# A lower bound from local energies: one B–Cl σ bond and one B–N π bond of the molecule COB(N)Cl

The molecule CH₅BClNO (SMILES COB(N)Cl). Bond lengths in Å: B–N 1.40; B–Cl 1.76. We keep 4 electrons in 4 atom-centred combinations of RHF/6-31G* orbitals, and freeze the other 44. They are 1 = sp(B→Cl), 2 = sp(Cl→B), 3 = p(B), 4 = p(N). Only the Coulomb integrals (pp|qq) and the larger exchange integrals (pq|pq) are kept, and the mean field of the others is included in h.

H = Σ h_pq E_pq + ½ Σ (pq|rs) (E_pq E_rs − δ_qr E_ps), where E_pq = a†_p↑ a_q↑ + a†_p↓ a_q↓. It is defined by these rounded integrals, in units of 10 millihartree, with h_pq = h_qp and (pq|rs) = (qp|rs) = (rs|pq). Any others are zero.
h11 = −140, h22 = −161, h33 = −113, h44 = −150, h12 = −40, h34 = −14
(11|11) = 64, (11|22) = 44, (11|33) = 48, (11|44) = 30, (22|22) = 70, (22|33) = 32, (22|44) = 22, (33|33) = 48, (33|44) = 31, (44|44) = 68
(13|13) = 5

Proved bounds are rounded outwards, and the gaps between them come from the printed numbers. Means, estimates and other approximate numbers below are rounded one at a time, so a list of them can miss its exact total in the last digit, and one that shows as zero may just be small. The bounds and gains that are used to compare choices come from unrounded coefficients, so a proof with rounded ones can differ from them. Choices that are combined are tuned again together, so their gains do not simply add.

The aim is to bound the lowest energy E with two up and two down electrons from below, using only a guess at the sizes of the ground state's amplitudes.

## A trial state

For an upper bound use a Gutzwiller state ψ. Start from the determinant with these molecular orbitals, given as unnormalized combinations of orbitals 1 to 4:
two electrons in each of (17, 25, 0, 0) and (0, 0, 8, 25)
Expand it in occupations of the original orbitals, and multiply each term by g_p for every doubly occupied p, with g = (0.9, 0.85, 0.75, 0.75).
Let z1 be the number of electrons in orbital 1 minus one, m1 its up electrons minus its down electrons, and so on. Summing exactly over the determinants of ψ gives, after rounding,
⟨z⟩ ≈ (−0.30, 0.30, −0.72, 0.72)
⟨z²⟩ ≈ (0.49, 0.49, 0.74, 0.74)
The off-diagonal elements of h contribute −94.83 to its energy and the rest of H −376.85, both rounded up, so E ≤ −471.68.

## One square for each pair of determinants

Choose any positive number u_I for each determinant I. If H connects I and J by the element t, take the vector v = u_J |I⟩ ± u_I |J⟩, with the sign of t. The nonnegative operator |t| v v†/(u_I u_J) has that same element, and has |t| u_J/u_I and |t| u_I/u_J on its diagonal. Subtracting one of these for every such pair leaves a diagonal operator, with the values
e_I = H_II − Σ_J |H_IJ| u_J/u_I, summed over J ≠ I.
So E is at least the lowest of these local energies, which is Barta's inequality. The off-diagonal elements of H are the h_pq, for an electron that moves between p and q, and the exchange integrals (pq|pq), for two opposite spins that change places or a pair that moves. Measure the local energies from −396, the lowest H_II, and write a determinant by what each orbital holds.

Taking every u = 1 gives Gershgorin's bound.

The lowest local energies are those of these determinants, and of any with the same sum:
|0202⟩: 0 − 2·40 − 2·14 = −108
|↑↓02⟩: 11 − 2·40 − 2·14 = −97
|02↑↓⟩: 20 − 2·40 − 2·14 = −88
So E ≥ −396 − 108 = −504. The mean local energy, weighted by u², is about −8.89.
That mean is the energy of u itself when the signs are ignored, so no choice of u can give a bound above it.

## Improving the guess

Raising u for a determinant raises its own local energy and lowers its neighbours'. So u should grow where the local energy is lowest. Take u to be a product of factors g^f, like a Jastrow factor, where each f is a simple function of the occupations. These are the families to try:
- each orbital's charge: z1, z2, z3, z4
- Gutzwiller factors: z1², z2², z3², z4²
- spins across the strong hops: m1 m2, m3 m4
- charges across the strong hops: z1 z2, z3 z4
- both ends of a strong hop charged: z1² z2², z3² z4²
- other pairs of charges: z1 z3, z1 z4, z2 z3, z2 z4
- other coupled spins: m1 m3
A family is promising if it accounts for much of the variation in the local energy. So each round shows the share of its variance, weighted by u², that a least-squares fit gains from the family. But the bound depends only on the lowest local energies, so a family helps only if it tells those determinants from their neighbours. The last column is the lowest local energy with that family added, when all the g are tuned to make it highest (computed, not proved). We take the best by that column, for up to four rounds. After each choice we tune the g with a preference for values near 1, round them, and then adjust them in steps of 0.01 to raise the bound. That preference, as well as the rounding, can leave the bound below the value in the table.

## Round 1

| family | share of the variance | lowest local energy |
| --- | --- | --- |
| each orbital's charge | 44% | −83.5 |
| Gutzwiller factors | 11% | −94.4 |
| spins across the strong hops | 30% | −95.3 |
| charges across the strong hops | 22% | −94.4 |
| both ends of a strong hop charged | 0% | −94.4 |
| other pairs of charges | 41% | −97.4 |
| other coupled spins | 5% | −108.0 |

Take each orbital's charge. Tuning, rounding and adjusting the g gives
u = 0.92^(z1) · 1.09^(z2) · 0.69^(z3) · 1.44^(z4)

The lowest local energies are those of these determinants, and of any with the same sum, where the ratios are shown rounded:
|↑↓02⟩: 11 − 40·1.1848 − 40·0.8440 − 28·0.4792 ≈ −83.57
|02↑↓⟩: 20 − 80·0.8440 − 14·2.0870 − 14·0.4792 ≈ −83.45
|↑↓↑↓⟩: 34 − 40·1.185 − 40·0.844 − 14·2.087 − 14·0.479 ≈ −83.08
So E ≥ −396 − 83.57 = −479.57. The mean local energy, weighted by u², is about −35.03.

## Round 2

| family | share of the variance | lowest local energy |
| --- | --- | --- |
| Gutzwiller factors | 11% | −77.2 |
| spins across the strong hops | 37% | −77.2 |
| charges across the strong hops | 27% | −77.5 |
| both ends of a strong hop charged | 1% | −77.2 |
| other pairs of charges | 48% | −83.2 |
| other coupled spins | 6% | −83.5 |

Take Gutzwiller factors. Tuning, rounding and adjusting the g gives
u = 0.9^(z1) · 1.29^(z2) · 0.56^(z3) · 1.51^(z4) · 0.94^(z1²) · 0.94^(z2²) · 0.89^(z3²) · 0.89^(z4²)

The lowest local energies are those of these determinants, and of any with the same sum, where the ratios are shown rounded:
|↑↓02⟩: 11 − 40·1.2665 − 40·0.6165 − 28·0.4682 ≈ −77.43
|02↑↓⟩: 20 − 80·0.7896 − 14·2.1358 − 14·0.2938 ≈ −77.18
|0220⟩: 94 − 28·3.4042 − 80·0.7896 − 5·2.5829 ≈ −77.40
So E ≥ −396 − 77.43 = −473.43. The mean local energy, weighted by u², is about −41.31.

## Round 3

| family | share of the variance | lowest local energy |
| --- | --- | --- |
| spins across the strong hops | 38% | −77.2 |
| charges across the strong hops | 47% | −76.9 |
| both ends of a strong hop charged | 24% | −77.2 |
| other pairs of charges | 48% | −76.2 |
| other coupled spins | 6% | −77.2 |

Take other pairs of charges. Tuning, rounding and adjusting the g gives
u = 0.88^(z1) · 1.29^(z2) · 0.55^(z3) · 1.62^(z4) · 0.94^(z1²) · 0.94^(z2²) · 0.87^(z3²) · 0.87^(z4²) · 1.28^(z1 z3) · 1.3^(z1 z4) · 1.3^(z2 z3) · 1.28^(z2 z4)

The lowest local energies are those of these determinants, and of any with the same sum, where the ratios are shown rounded:
|0202⟩: 0 − 80·0.79635 − 28·0.46267 ≈ −76.66
|↑↓↑↓⟩: 34 − 40·1.2953 − 14·2.2294 − 40·0.6028 − 14·0.2570 ≈ −76.73
|↑↓↓↑⟩: 39 − 40·1.2953 − 14·2.2294 − 40·0.6028 − 5·1.0000 − 14·0.2570 ≈ −76.73
So E ≥ −396 − 76.74 = −472.74. The mean local energy, weighted by u², is about −51.86.

## Round 4

| family | share of the variance | lowest local energy |
| --- | --- | --- |
| spins across the strong hops | 32% | −76.2 |
| charges across the strong hops | 0% | −76.2 |
| both ends of a strong hop charged | 1% | −76.2 |
| other coupled spins | 8% | −76.2 |

None of these beats the previous table's best by more than 2 millihartree, so stop.

## Where the slack is

The bound is about 1.06 below the upper bound. In ψ the squares account for 0.45 of that, and local energies above the lowest for 0.60. Rounding accounts for the remaining 0.01. A perfect u would give about −471.76 (computed, not proved), which is the lowest energy if every off-diagonal element of H is made negative. That is E itself, to these digits, so the fermions' signs cost nothing here.

## Result

So −472.74 ≤ E ≤ −471.68 is proved for this Hamiltonian. The window is 1.06 wide (about 11 millihartree). Diagonalizing in floating point gives E ≈ −471.76, which isn't part of the proof.

# The same method for one B–Cl σ bond and one B–N π bond of the molecule COB(N)Cl with its B–Cl bond stretched to 2.05 Å

The molecule CH₅BClNO (SMILES COB(N)Cl), with its B–Cl bond stretched from 1.76 to 2.05 Å. Bond lengths in Å: B–N 1.40. We keep 4 electrons in 4 atom-centred combinations of RHF/6-31G* orbitals, and freeze the other 44. They are 1 = sp(B→Cl), 2 = sp(Cl→B), 3 = p(B), 4 = p(N). Only the Coulomb integrals (pp|qq) and the larger exchange integrals (pq|pq) are kept, and the mean field of the others is included in h.

H = Σ h_pq E_pq + ½ Σ (pq|rs) (E_pq E_rs − δ_qr E_ps), where E_pq = a†_p↑ a_q↑ + a†_p↓ a_q↓. It is defined by these rounded integrals, in units of 10 millihartree, with h_pq = h_qp and (pq|rs) = (qp|rs) = (rs|pq). Any others are zero.
h11 = −132, h22 = −148, h33 = −109, h44 = −148, h12 = −27, h34 = −14
(11|11) = 61, (11|22) = 38, (11|33) = 47, (11|44) = 29, (22|22) = 64, (22|33) = 28, (22|44) = 20, (33|33) = 48, (33|44) = 31, (44|44) = 68
(13|13) = 5

The aim is to bound the lowest energy E with two up and two down electrons from below, using only a guess at the sizes of the ground state's amplitudes.

## A trial state

For an upper bound use a Gutzwiller state ψ. Start from the determinant with these molecular orbitals, given as unnormalized combinations of orbitals 1 to 4:
two electrons in each of (3, 5, 0, 0) and (0, 0, 7, 20)
Expand it in occupations of the original orbitals, and multiply each term by g_p for every doubly occupied p, with g = (0.8, 0.8, 0.75, 0.75).
Summing exactly over the determinants of ψ gives, after rounding,
⟨z⟩ ≈ (−0.39, 0.39, −0.68, 0.68)
⟨z²⟩ ≈ (0.50, 0.50, 0.70, 0.70)
The off-diagonal elements of h contribute −69.083 to its energy and the rest of H −364.458, both rounded up, so E ≤ −433.54.

## One square for each pair of determinants

The off-diagonal elements of H are the h_pq, for an electron that moves between p and q, and the exchange integrals (pq|pq), for two opposite spins that change places or a pair that moves. Measure the local energies from −380, the lowest H_II, and write a determinant by what each orbital holds.

Taking every u = 1 gives Gershgorin's bound.

The lowest local energies are those of these determinants, and of any with the same sum:
|0202⟩: 0 − 2·27 − 2·14 = −82
|↑↓02⟩: 8 − 2·27 − 2·14 = −74
|02↑↓⟩: 18 − 2·27 − 2·14 = −64
So E ≥ −380 − 82 = −462. The mean local energy, weighted by u², is about 5.53.

## Improving the guess

Take u to be a product of factors g^f, like a Jastrow factor, where each f is a simple function of the occupations. These are the families to try:
- each orbital's charge: z1, z2, z3, z4
- Gutzwiller factors: z1², z2², z3², z4²
- spins across the strong hops: m1 m2, m3 m4
- charges across the strong hops: z1 z2, z3 z4
- both ends of a strong hop charged: z1² z2², z3² z4²
- other pairs of charges: z1 z3, z1 z4, z2 z3, z2 z4
- other coupled spins: m1 m3
The last column is the lowest local energy with that family added, when all the g are tuned to make it highest (computed, not proved).

## Round 1

| family | share of the variance | lowest local energy |
| --- | --- | --- |
| each orbital's charge | 54% | −60.8 |
| Gutzwiller factors | 13% | −70.6 |
| spins across the strong hops | 22% | −70.8 |
| charges across the strong hops | 15% | −70.6 |
| both ends of a strong hop charged | 0% | −70.6 |
| other pairs of charges | 34% | −74.3 |
| other coupled spins | 3% | −82.0 |

Take each orbital's charge. Tuning, rounding and adjusting the g gives
u = 0.89^(z1) · 1.13^(z2) · 0.69^(z3) · 1.46^(z4)

The lowest local energies are those of these determinants, and of any with the same sum, where the ratios are shown rounded:
|↑↓02⟩: 8 − 27·1.27 − 27·0.79 − 28·0.47 ≈ −60.78
|↑↓↑↓⟩: 31 − 27·1.2697 − 14·2.1159 − 27·0.7876 − 14·0.4726 ≈ −60.79
|↑↓↓↑⟩: 36 − 27·1.2697 − 14·2.1159 − 27·0.7876 − 14·0.4726 − 5·1.0000 ≈ −60.79
So E ≥ −380 − 60.79 = −440.79. The mean local energy, weighted by u², is about −20.78.

## Round 2

| family | share of the variance | lowest local energy |
| --- | --- | --- |
| Gutzwiller factors | 15% | −55.4 |
| spins across the strong hops | 35% | −55.4 |
| charges across the strong hops | 22% | −55.8 |
| both ends of a strong hop charged | 0% | −55.4 |
| other pairs of charges | 47% | −60.2 |
| other coupled spins | 5% | −60.8 |

Take Gutzwiller factors. Tuning, rounding and adjusting the g gives
u = 0.85^(z1) · 1.34^(z2) · 0.59^(z3) · 1.52^(z4) · 0.91^(z1²) · 0.91^(z2²) · 0.88^(z3²) · 0.88^(z4²)

The lowest local energies are those of these determinants, and of any with the same sum, where the ratios are shown rounded:
|0202⟩: 0 − 54·0.7660 − 28·0.5012 ≈ −55.40
|↑↓02⟩: 8 − 27·1.3055 − 27·0.5253 − 28·0.5012 ≈ −55.47
|02↑↓⟩: 18 − 54·0.7660 − 14·1.9951 − 14·0.3006 ≈ −55.50
So E ≥ −380 − 55.51 = −435.51. The mean local energy, weighted by u², is about −26.24.

## Round 3

| family | share of the variance | lowest local energy |
| --- | --- | --- |
| spins across the strong hops | 36% | −55.4 |
| charges across the strong hops | 46% | −55.1 |
| both ends of a strong hop charged | 24% | −55.4 |
| other pairs of charges | 48% | −54.0 |
| other coupled spins | 5% | −55.4 |

Take other pairs of charges. Tuning, rounding and adjusting the g gives
u = 0.81^(z1) · 1.35^(z2) · 0.56^(z3) · 1.63^(z4) · 0.91^(z1²) · 0.91^(z2²) · 0.87^(z3²) · 0.87^(z4²) · 1.25^(z1 z3) · 1.27^(z1 z4) · 1.28^(z2 z3) · 1.24^(z2 z4)

The lowest local energies are those of these determinants, and of any with the same sum, where the ratios are shown rounded:
|0202⟩: 0 − 54·0.7599 − 28·0.4760 ≈ −54.36
|↑↓02⟩: 8 − 27·1.316 − 27·0.521 − 28·0.454 ≈ −54.31
|02↑↓⟩: 18 − 54·0.72455 − 14·2.10066 − 14·0.27272 ≈ −54.35
So E ≥ −380 − 54.37 = −434.37. The mean local energy, weighted by u², is about −34.58.

## Round 4

| family | share of the variance | lowest local energy |
| --- | --- | --- |
| spins across the strong hops | 29% | −54.0 |
| charges across the strong hops | 0% | −54.0 |
| both ends of a strong hop charged | 1% | −54.0 |
| other coupled spins | 7% | −54.0 |

None of these beats the previous table's best by more than 2 millihartree, so stop.

## Where the slack is

The bound is about 0.83 below the upper bound. In ψ the squares account for 0.48 of that, and local energies above the lowest for 0.35. A perfect u would give about −433.65 (computed, not proved), which is the lowest energy if every off-diagonal element of H is made negative. That is E itself, to these digits, so the fermions' signs cost nothing here.

## Result

So −434.37 ≤ E ≤ −433.54 is proved for this Hamiltonian. The window is 0.83 wide (about 8.3 millihartree). Diagonalizing in floating point gives E ≈ −433.65, which isn't part of the proof.

# The same method for one B–Cl σ bond and one B–N π bond of the molecule COB(N)Cl with its B–Cl bond stretched to 2.90 Å

The molecule CH₅BClNO (SMILES COB(N)Cl), with its B–Cl bond stretched from 1.76 to 2.90 Å. Bond lengths in Å: B–N 1.40. We keep 4 electrons in 4 atom-centred combinations of RHF/6-31G* orbitals, and freeze the other 44. They are 1 = sp(B→Cl), 2 = p(Cl→B), 3 = pz(B), 4 = pz(N). Only the Coulomb integrals (pp|qq) and the larger exchange integrals (pq|pq) are kept, and the mean field of the others is included in h.

H = Σ h_pq E_pq + ½ Σ (pq|rs) (E_pq E_rs − δ_qr E_ps), where E_pq = a†_p↑ a_q↑ + a†_p↓ a_q↓. It is defined by these rounded integrals, in units of 10 millihartree, with h_pq = h_qp and (pq|rs) = (qp|rs) = (rs|pq). Any others are zero.
h11 = −106, h22 = −115, h33 = −99, h44 = −144, h12 = −13, h34 = −14
(11|11) = 53, (11|22) = 25, (11|33) = 44, (11|44) = 30, (22|22) = 52, (22|33) = 20, (22|44) = 16, (33|33) = 48, (33|44) = 31, (44|44) = 69
(13|13) = 3

The aim is to bound the lowest energy E with two up and two down electrons from below, using only a guess at the sizes of the ground state's amplitudes.

## A trial state

For an upper bound use a Gutzwiller state ψ. Start from the determinant with these molecular orbitals, given as unnormalized combinations of orbitals 1 to 4:
two electrons in each of (2, 5, 0, 0) and (0, 0, 7, 20)
Expand it in occupations of the original orbitals, and multiply each term by g_p for every doubly occupied p, with g = (0.7, 0.7, 0.75, 0.75).
Summing exactly over the determinants of ψ gives, after rounding,
⟨z⟩ ≈ (−0.58, 0.58, −0.68, 0.68)
⟨z²⟩ ≈ (0.61, 0.61, 0.70, 0.70)
The off-diagonal elements of h contribute −40.756 to its energy and the rest of H −321.437, both rounded up, so E ≤ −362.19.

## One square for each pair of determinants

The off-diagonal elements of H are the h_pq, for an electron that moves between p and q, and the exchange integrals (pq|pq), for two opposite spins that change places or a pair that moves. Measure the local energies from −333, the lowest H_II, and write a determinant by what each orbital holds.

Taking every u = 1 gives Gershgorin's bound.

The lowest local energies are those of these determinants, and of any with the same sum:
|0202⟩: 0 − 2·14 − 2·13 = −54
|↑↓02⟩: 10 − 2·14 − 2·13 = −44
|02↑↓⟩: 15 − 2·14 − 2·13 = −39
So E ≥ −333 − 54 = −387. The mean local energy, weighted by u², is about 24.50.

## Improving the guess

Take u to be a product of factors g^f, like a Jastrow factor, where each f is a simple function of the occupations. These are the families to try:
- each orbital's charge: z1, z2, z3, z4
- Gutzwiller factors: z1², z2², z3², z4²
- spins across the strong hops: m1 m2, m3 m4
- charges across the strong hops: z1 z2, z3 z4
- both ends of a strong hop charged: z1² z2², z3² z4²
- other pairs of charges: z1 z3, z1 z4, z2 z3, z2 z4
- other coupled spins: m1 m3
The last column is the lowest local energy with that family added, when all the g are tuned to make it highest (computed, not proved).

## Round 1

| family | share of the variance | lowest local energy |
| --- | --- | --- |
| each orbital's charge | 70% | −34.4 |
| Gutzwiller factors | 15% | −43.0 |
| spins across the strong hops | 13% | −43.0 |
| charges across the strong hops | 5% | −43.0 |
| both ends of a strong hop charged | 2% | −43.0 |
| other pairs of charges | 21% | −44.5 |
| other coupled spins | 2% | −54.0 |

Take each orbital's charge. Tuning, rounding and adjusting the g gives
u = 0.78^(z1) · 1.27^(z2) · 0.74^(z3) · 1.36^(z4)

The lowest local energies are those of these determinants, and of any with the same sum, where the ratios are shown rounded:
|0202⟩: 0 − 26·0.614 − 28·0.544 ≈ −31.20
|↑↓02⟩: 10 − 13·1.6282 − 28·0.5441 − 13·0.6142 ≈ −34.39
|02↑↓⟩: 15 − 14·1.8378 − 26·0.6142 − 14·0.5441 ≈ −34.32
So E ≥ −333 − 34.39 = −367.39. The mean local energy, weighted by u², is about −3.58.

## Round 2

| family | share of the variance | lowest local energy |
| --- | --- | --- |
| Gutzwiller factors | 22% | −30.6 |
| spins across the strong hops | 28% | −30.6 |
| charges across the strong hops | 10% | −30.9 |
| both ends of a strong hop charged | 1% | −30.6 |
| other pairs of charges | 38% | −32.7 |
| other coupled spins | 4% | −34.4 |

Take Gutzwiller factors. Tuning, rounding and adjusting the g gives
u = 0.65^(z1) · 1.55^(z2) · 0.63^(z3) · 1.59^(z4) · 0.84^(z1²) · 0.84^(z2²) · 0.86^(z3²) · 0.86^(z4²)

The lowest local energies are those of these determinants, and of any with the same sum, where the ratios are shown rounded:
|↑↓02⟩: 10 − 13·1.6826 − 28·0.5357 − 13·0.2959 ≈ −30.72
|02↑↓⟩: 15 − 14·1.8666 − 26·0.5943 − 14·0.2930 ≈ −30.69
|2002⟩: 75 − 26·3.3796 − 28·0.5357 − 3·0.9394 ≈ −30.69
So E ≥ −333 − 30.73 = −363.73. The mean local energy, weighted by u², is about −11.48.

## Round 3

| family | share of the variance | lowest local energy |
| --- | --- | --- |
| spins across the strong hops | 36% | −30.6 |
| charges across the strong hops | 41% | −30.5 |
| both ends of a strong hop charged | 25% | −30.6 |
| other pairs of charges | 45% | −29.6 |
| other coupled spins | 4% | −30.6 |

Take other pairs of charges. Tuning, rounding and adjusting the g gives
u = 0.61^(z1) · 1.65^(z2) · 0.6^(z3) · 1.66^(z4) · 0.84^(z1²) · 0.84^(z2²) · 0.88^(z3²) · 0.87^(z4²) · 0.98^(z1 z3) · 1.03^(z1 z4) · 1.03^(z2 z3) · 0.98^(z2 z4)

The lowest local energies are those of these determinants, and of any with the same sum, where the ratios are shown rounded:
|02↑↓⟩: 15 − 14·1.9175 − 26·0.5239 − 14·0.3057 ≈ −29.75
|↑↓↑↓⟩: 32 − 14·2.1182 − 13·1.9086 − 14·0.2767 − 13·0.2609 ≈ −29.73
|2002⟩: 75 − 26·3.4703 − 28·0.4274 − 3·0.8596 ≈ −29.77
So E ≥ −333 − 29.78 = −362.78. The mean local energy, weighted by u², is about −12.96.

## Round 4

| family | share of the variance | lowest local energy |
| --- | --- | --- |
| spins across the strong hops | 17% | −29.6 |
| charges across the strong hops | 0% | −29.6 |
| both ends of a strong hop charged | 0% | −29.6 |
| other coupled spins | 5% | −29.6 |

None of these beats the previous table's best by more than 2 millihartree, so stop.

## Where the slack is

The bound is about 0.59 below the upper bound. In ψ the squares account for 0.33 of that, and local energies above the lowest for 0.25. Rounding accounts for the remaining 0.01. A perfect u would give about −362.30 (computed, not proved), which is the lowest energy if every off-diagonal element of H is made negative. That is E itself, to these digits, so the fermions' signs cost nothing here.

## Result

So −362.78 ≤ E ≤ −362.19 is proved for this Hamiltonian. The window is 0.59 wide (about 5.9 millihartree). Diagonalizing in floating point gives E ≈ −362.30, which isn't part of the proof.